Torsional levels of 1,1,2-trichloro-1-fluoroethane

Let φ be the F–C–C–Cl dihedral angle of 1,1,2-trichloro-1-fluoroethane (SMILES FC(Cl)(Cl)CCl). In cm⁻¹, on 2π-periodic functions,

H = −(d/dφ)F(d/dφ) + V, F = 0.528 − 0.019 cos φ − 0.06 cos 2φ + 0.021 cos 3φ,
V = 1239 − 108 cos φ − cos 2φ + 1194 cos 3φ − 4 cos 4φ + 17 cos 5φ.

V was fitted to MP2/def2-TZVP energies along a relaxed scan (rms error 20 cm⁻¹), and F to the inverse reduced moment of inertia; the rounded numbers define H. Let E₀ < E₁ < … be the levels whose states are even in φ. Bound the ground level E₀ and the spacings above it, and find what they prove about the shape of 1,1,2-trichloro-1-fluoroethane. All claims are about this model, not about experiment.

Bounds, including derived ones, the tabulated min U and any figure marked "at least" or "at most", are rounded outwards (lower ones down, upper ones up). Percentages come from the printed numbers.

Between 0° and 180°, V peaks at 0° (2337.0) and 121° (2482.5). The well at 59° has V = 0.862 and V″ = 10568.9, so its harmonic quantum is √(2·0.525742·10568.9) = 105.418 and its harmonic ground level 53.571. The well at 180° has V = 131.000 and V″ = 11131.0, so its harmonic quantum is √(2·0.466000·11131.0) = 101.853 and its harmonic ground level 181.927.

For any S(φ), Barta's inequality with exp S gives E₀ ≥ min U, where U = V − (FS′)′ − FS′². A cosine series S makes U a polynomial in cos φ, whose minimum is checked by Sturm's theorem.

S = 36.9 cos φ − 17.8 cos 2φ gives U ≈ 498.3 + 639.2 cos φ + 393.0 cos 2φ + 418.6 cos 3φ + 342.3 cos 4φ + 55.7 cos 5φ − 32.8 cos 6φ + 6.7 cos 7φ, with the minima 28.4 at 59°, 31.2 at 138° and 81 at 180°.

S = −5.953 cos φ + 3.898 cos 2φ − 12.17 cos 3φ gives a U with the minima 52.599 at 56°, 52.603 at 64° and 52.761 at 161°.

S = 29.539 cos φ − 18.769 cos 2φ − 3 cos 3φ − 2.4535 cos 4φ gives a U with the minima 52.858 at 55°, 52.857 at 63° and 52.937 at 165°.

cosines in S | best min U found | distance to the upper bound 53.311231, relative to the zero-point energy 52.4 | time
1 | 0.8 | 100% | 60 ms
2 | 28.4 | 48% | 100 ms
3 | 52.59 | 1.4% | 100 ms
4 | 52.85 | 0.88% | 200 ms
6 | 53.295 | 0.031% | 400 ms
8 | 53.3098 | 0.0027% | 800 ms
12 | 53.311197 | 6.5×10⁻⁵% | 1.1 s

Excited levels need another argument. Keep cos mφ for m ≤ M. Within the omitted waves H ≥ 0.466m², and only the first 5 of them couple back, so a finite matrix bounds every level from below. That floor passes E₂ only from m ≈ √(181.8/0.466) = 19.8. The upper ends are Ritz values, and the results after this table use M = 60. Rows that would repeat the one above are left out.

M | E₀ | E₂ | time
10 | [−252, 98] | [−203, 384] | 9 ms
20 | [−112, 56] | [−50, 185] | 20 ms
30 | [53.11, 53.33] | [149, 182] | 30 ms
40 | [53.311201, 53.311244] | [181.79279, 181.79316] | 40 ms
50 | [53.311230, 53.311231] | [181.793071, 181.793072] | 50 ms

In this table Barta's bound with 4 cosines is passed at M = 30. The lowest harmonic level, 53.571, is too high by at least 0.25.

With E₁ in [157.6000, 157.6001], the spacing E₁ − E₀ is 104.28 to 104.29. The same truncation works in the other sector, where the bounds are subtracted before rounding. Among sin mφ, the lowest level is at most 7×10⁻⁹ above E₀. E₀ is about 2283.7 below the lowest peak, at 0°.

Which levels belong to the well at 180°? A Ritz vector's residual, over the certified distance to the neighbouring levels, bounds the error in any probability (Davis–Kahan), here by 7×10⁻⁶. The weights from 121° to 180°, with its symmetric images, are:

level | energy | weight
E₀ | [53.311230, 53.311231] | ≤ 0.001
E₁ | [157.6000, 157.6001] | ≤ 0.001
E₂ | [181.793071, 181.793072] | ≥ 0.999

So E₂ is the first of these levels to lie mostly in that range, and it is below the well's rim, 2482.5. That conformer of 1,1,2-trichloro-1-fluoroethane is 128.48 to 128.49 cm⁻¹ above the ground level. Against the well at 59°, the minima alone would say 130.14, and the harmonic levels 128.36.

Gaps and ratios use the printed bounds unless stated. Intermediate decimals and uncertified values are each rounded from full precision.